A donor in a flat parabolic dot and a perpendicular magnetic field

The confinement has ω_x = 0.5 and ω_y = 1, and B = 1 lies along z. In effective atomic units and without spin, H = ½(p + A)² + 0.125x² + ½y² − 1/r, with A = (−(2/3)y, (1/3)x). Enclose E, the lowest level with even parity under (x, y) → (−x, −y), in the 2D continuum.

Bounds, including intermediate ones, are rounded outwards (lower ones down, upper ones up), and each ε up to which W ≥ 0 is proved is rounded down. Gaps and percentages come from the printed numbers.

Expanded, H = H₀ − 1/r with H₀ = ½p² + (13/72)x² + (13/18)y² + (1/3)x p_y − (2/3)y p_x. Its normal modes have Ω⁴ − 2.25Ω² + 0.25 = 0, or Ω = 0.34237 and 1.4604. So its spectrum in the sector starts at E₀ ≈ 0.9014.

By the diamagnetic inequality, 0.48(p + A)² − 1/r ≥ −2/0.96. The rest of H is at least 0.151, so E ≥ −1.933. Giving 0.34p² to the attraction puts its level n = 1/2 at −2/0.68. Then H₀ − 0.34p² has Ω⁴ − (46/45)Ω² + 7.901e-5 = 0, or Ω = 0.008792 and 1.011, so it's at least 0.509. Together, E ≥ −2.433. From above, the trial function e^(−λr) with n, m = 1/2, 0 has ⟨H⟩ = 0.5λ² − 2λ + (65/96)/λ², and λ = 2.1 gives E ≤ −1.841.

To prove E ≥ ε, show that H − ε has no negative eigenvalue. For a share t of the kinetic energy, write H − ε = [t(p² + λ²)/2 − 1/r] + W. The bracket is diagonal in the Sturmians, which are Coulomb functions with the common exponent λ and ⟨1/r⟩ = 1. Its entries are tλn − 1, with n = radial nodes + |m| + ½, so only the first few are negative. If W ≥ 0, then W ≥ WP(PWP)⁻¹PW for any projector P (Aronszajn), and with P on a few Sturmians that leaves a finite matrix. For one function φ, with w = ⟨s, Wφ⟩ on each Sturmian s, the determinant changes sign, so that one negative eigenvalue is lifted, if ⟨φ, Wφ⟩ + Σw²/(tλn − 1) < 0. Sturmians left out of a table have w = 0.

Take t = 0.68, λ = 2.2 and ε = −1.873. Then H₀ − 0.34p² has Ω⁴ − (46/45)Ω² + 7.90123e-5 = 0, or Ω = 0.00879207 and 1.01101, so it's at least 0.50990. That is at least ε + tλ²/2 = −0.2274, so W ≥ 0. For the single Sturmian φ with n, m = 1/2, 0,
  Wφ = [0.352/r − 0.547 + (13/72)x² + (13/18)y² + (1/3)x p_y − (2/3)y p_x]φ.
The table has each operator's element between s and φ at λ = 1. By scaling, w is their sum with the weights −0.547/2.2 ≈ −0.248636, (13/72)/2.2³ ≈ 0.0169568, (13/18)/2.2³ ≈ 0.0678270, (1/3)/2.2 ≈ 0.151515 and (−2/3)/2.2 ≈ −0.303030, plus 0.352 for s = φ.
s (n, m) | overlap | x² | y² | x p_y | y p_x | w | tλn − 1 | w²/(tλn − 1)
1/2, 0 | 1/2 | 3/8 | 3/8 | 0 | 0 | 0.2595 | −0.252 | −0.2672
3/2, 0 | −1/2 | −9/8 | −9/8 | 0 | 0 | 0.02894 | 1.244 | 6.7e-4
5/2, 0 | 0 | 9/8 | 9/8 | 0 | 0 | 0.09538 | 2.74 | 0.003320
5/2, 2 | 0 | 5√6/16 | −5√6/16 | √6/8 | √6/8 | −0.08533 | 2.74 | 0.002657
5/2, −2 | 0 | 5√6/16 | −5√6/16 | −√6/8 | −√6/8 | 0.007452 | 2.74 | 2.0e-5
7/2, 0 | 0 | −3/8 | −3/8 | 0 | 0 | −0.03179 | 4.236 | 2.4e-4
7/2, 2 | 0 | −√30/16 | √30/16 | 0 | 0 | 0.01741 | 4.236 | 7.2e-5
7/2, −2 | 0 | −√30/16 | √30/16 | 0 | 0 | 0.01741 | 4.236 | 7.2e-5
The last column and ⟨φ, Wφ⟩ = 0.2595 add up to −6.5e-4 < 0. That lifts the bracket's only negative entry, so E ≥ −1.873.

Now P takes all Sturmians with n ≤ N. The upper bound is Rayleigh–Ritz's in the same shells, with its own λ, and both are checked in interval arithmetic.
N | functions | λ | t | lower | upper | gap/binding | seconds, given λ
1/2 | 1 | 2.7 | 0.655 | −1.8622 | −1.841 | 0.0077 | 0.02
3/2 | 2 | 3 | 0.547 | −1.8580 | −1.8493 | 0.0032 | 0.02
5/2 | 5 | 2.7 | 0.6545 | −1.856108 | −1.85550 | 2.2e-4 | 0.05
9/2 | 13 | 2.7 | 0.6545 | −1.8560245 | −1.855994 | 1.1e-5 | 0.06
13/2 | 25 | 3 | 0.5472 | −1.8560210 | −1.8560196 | 5.1e-7 | 0.07
With E₀ ≈ 0.90138782, the binding energy obeys 2.7574074 ≤ E₀ − E ≤ 2.7574089, and relative gaps use its lower end. The earlier lower bounds fall short of the best upper one by 2.8% (diamagnetic inequality), 21% (shared kinetic energy) and 0.62% (one-function projection).

Perturbation theory from −2 adds 65/384 at first order, and −0.03164 (|m| = 0) and −0.01130 (|m| = 2) at second order. Its total, −1.8737, is below the best lower bound by 0.64% of the binding energy.

At N = 9/2 and λ = 2.7, a small t leaves more Sturmians with tλn < 1, and a large t makes W ≥ 0 fail sooner:
t | 1/(tλ) | W ≥ 0 is proved up to ε = | lower
0.07 | 5.29 | 0.614 | −1.889
0.2 | 1.85 | 0.077 | −1.85622
0.4 | 0.926 | −0.760 | −1.856081
0.6545 | 0.566 | −1.856 | −1.8560245
0.67 | 0.553 | −1.9244 | −1.9244

The best Ritz function's moments (uncertified), with the first trial's in brackets, are ⟨1/r⟩ ≈ 4.23 (4.20), ⟨x²⟩ ≈ 0.158 (0.170), ⟨y²⟩ ≈ 0.145 (0.170) and ⟨L_z⟩ ≈ 0.00178 (0). The weights of abs(m) = 0, 2 and 4 are 0.99900, 9.9e-4 and 4.2e-6.

Varying B:
B | E₀ | binding at least | at most
0.35 | 0.7701 | 2.6598 | 2.6601
0.7 | 0.8276 | 2.7031 | 2.7032
1 | 0.9014 | 2.7574 | 2.7575
1.4 | 1.026 | 2.8463 | 2.8464

The sector's lowest level of H + gy² is concave in g, and its slope is the mean ⟨y²⟩. So the chords between lower bounds at ±g and E ≤ −1.8560196 enclose that mean.
g | lower at g | lower at −g | mean ≥ | ≤
0.04 | −1.8502311 | −1.8618669 | 0.1447 | 0.1462
0.004 | −1.8554396 | −1.8566035 | 0.14500 | 0.14598
0.0004 | −1.8559629 | −1.8560796 | 0.1417 | 0.1500